Cutting a C₁₆H₁₂ hydrocarbon with two hexagons and one octagon into fragments: lower bounds in the Hubbard model

The molecule is C₁₆H₁₂, with the SMILES C1=CC2=CC=CC=C2C=C2C=CC=CC2=C1. Its 16 carbons, numbered in that order, have one π orbital each, and the 18 bonds are 1–2–…–16, 1–16, 3–8 and 10–15. The Hamiltonian is H = −t Σ hᵢⱼ + U Σ nᵢ↑nᵢ↓, where hᵢⱼ = Σσ (c†ᵢσ cⱼσ + h.c.) hops along a bond. Here t = 1 and U = 4, so energies are in units of t.

We bound E₀, the lowest energy of this finite lattice model with 16 π electrons, using interacting pieces of at most six atoms.

Bounds are rounded outwards (lower ones down, upper ones up), unless marked “about”. Gaps and percentages come from the printed numbers.

From above, the best determinant found, which breaks spin symmetry with |n↑ − n↓| up to 0.78, gives −8.321 and a matrix-product state of bond dimension 200 gives E₀ ≤ −10.074, with a hopping energy of −17.0. For a lower bound, put xᵢ = nᵢ − 1 and qᵢ = xᵢ²/2. Since Σxᵢ = 0, the on-site terms equal 4Σqᵢ. If H is cut into pieces, E₀ is at least the sum of their lowest eigenvalues, each taken over all electron numbers N and spins S (Anderson's bound).

Start with the bonds. Each term is shared equally among those of the 18 pieces that contain it. Like pieces share a row.

piece | how many | N, S | energy ≥
−h₁₂ + 2(q₁ + q₂) | 8 | 2, 0 | −1.2361
−h₂₃ + 2q₂ + (4/3)q₃ | 8 | 2, 0 | −1.3334
−h₃₈ + (4/3)(q₃ + q₈) | 2 | 2, 0 | −1.4416

So E₀ ≥ −8×1.2361 − 8×1.3334 − 2×1.4416 = −23.4392. The pieces' ground states disagree: ⟨q₃⟩ is 0.154 in {2, 3} but 0.171 in {3, 8} (the symmetry-averaged trial state has 0.125). Moving a little of a term to the piece where it contributes the higher energy raises the sum.

The next table tunes the shares, then adds a free-electron piece that spans the whole graph (its minimum is −Σ|one-electron levels|), and then lets overlapping pieces trade terms Sᵢ·Sⱼ, xᵢxⱼ and longer hops that cancel in the sum. A linking piece is a bond that those rings miss, with its neighbours if that makes at most six.

pieces | how many | atoms in each | equal | tuned | free piece | trades | gap/hopping energy | seconds
bonds | 18 | 2 | −23.44 | −23.40 | −17.80 | −17.80 | 45% | 1.1
stars (an atom and its neighbours) | 16 | 3–4 | −14.24 | −12.47 | −12.47 | −12.39 | 14% | 1.8
connected triples | 24 | 3 | −15.36 | −13.95 | −13.73 | −13.73 | 22% | 2.6
hexagons with linking pieces | 8 | 4–6 | −13.03 | −11.35 | −11.35 | −11.05 | 5.7% | 8.1
connected sets of four | 36 | 4 | −15.27 | −12.07 | −12.07 | −11.51 | 8.4% | 15
bonds with all their neighbours | 18 | 4–6 | −13.91 | −11.81 | −11.81 | −11.22 | 6.7% | 16

For the hexagons with linking pieces, the three steps remove 57%, 0% and 10% of the equal shares' gap. Without the free piece, the tuned bonds do worse than simply dropping U, which gives about −21.26.

Here is a whole certificate on the hexagons with linking pieces, with the shares from the column “trades” rounded. Copies are images under the twofold symmetry of H. A piece's slack is its mean in the symmetry-averaged trial state less its bound.

piece | copies | N, S | energy ≥ | slack
−0.22h₁₂ − 0.04(h₁₄ + h₁₈) − 0.56h₂₃ − 0.43(h₃₄ + h₃₈) + 0.01q₁ + 1.8q₂ + 3.69q₃ + 0.15q₄ + 0.1q₈ − 0.12x₁x₂ + 0.26x₁x₃ + 0.49x₂x₃ + 0.25x₃x₄ + 0.12x₃x₈ − 0.05x₄x₈ − 0.14S₁·S₂ − 0.06S₁·S₃ + 0.22S₂·S₃ + 0.2S₃·S₄ + 0.08S₃·S₈ + 0.14S₄·S₈ | 2 | 5, 1/2 | −1.021 | 0.133
−0.49h₁₂ − 0.25h₁,₁₆ − 0.39h₂₃ − 0.07h₃,₁₆ + 1.99q₁ + 2.27q₂ + 0.09q₃ − 0.07q₁₆ + 0.14x₁x₂ − 0.26x₁x₃ − 0.02x₁x₁₆ − 0.49x₂x₃ + 0.04S₁·S₂ + 0.06S₁·S₃ + 0.1S₁·S₁₆ − 0.22S₂·S₃ | 2 | 4, 0 | −0.640 | 0.042
−0.53h₃₄ − 0.01(h₃₆ + h₄₇) − 0.02h₃₈ − (h₄₅ + h₅₆) − 0.98h₆₇ − 0.56h₇₈ + 0.19q₃ + 3.85q₄ + 4(q₅ + q₆) + 3.87q₇ + 0.11q₈ − 0.25x₃x₄ − 0.21x₃x₈ + 0.05x₄x₈ − 0.42x₇x₈ − 0.2S₃·S₄ − 0.12S₃·S₇ − 0.21S₃·S₈ − 0.14S₄·S₈ − 0.26S₇·S₈ | 2 | 4, 0 or 8, 0 | −2.286 | 0.069
−0.46h₃₈ − 0.06(h₃,₁₀ + h₇,₁₀) − 0.39h₇₈ − 0.68h₈₉ − 0.32h₉,₁₀ + 0.03q₃ + 0.13q₇ + 3.75q₈ + 2q₉ + 0.04q₁₀ + 0.09x₃x₈ + 0.42x₇x₈ + 0.33x₈x₉ − 0.33x₉x₁₀ + 0.12S₃·S₇ + 0.13S₃·S₈ + 0.26S₇·S₈ + 0.21S₈·S₉ − 0.21S₉·S₁₀ | 2 | 5, 1/2 | −1.162 | 0.127
−0.04(h₁₂ + h₁,₁₆ + h₃₄ + h₁₄,₁₅) + 0.04(h₁₄ + h₁₈ + h₁,₁₀ + h₁,₁₄) − 0.05(h₂₃ + h₇₈ + h₁₀,₁₁ + h₁₅,₁₆) + 0.07(h₂,₁₅ + h₃,₁₆) + 0.01(h₃₆ + h₄₇ + h₁₁,₁₄ + h₁₂,₁₅) − 0.09(h₃₈ + h₁₀,₁₅) + 0.06(h₃,₁₀ + h₇,₁₀ + h₈,₁₁ + h₈,₁₅) − 0.02(h₆₇ + h₁₁,₁₂) | 1 | free | −0.861 | 0.262

So E₀ ≥ −2×1.021 − 2×0.640 − 2×2.286 − 2×1.162 − 0.861 = −11.079. The slacks of all copies add up to 1.004, which is this certificate's gap up to rounding, and 26% of that lies in the piece on {1, 2, 3, 4, 8} and its image. The best entry in the table of all the cuts gives −11.05 ≤ E₀ ≤ −10.074.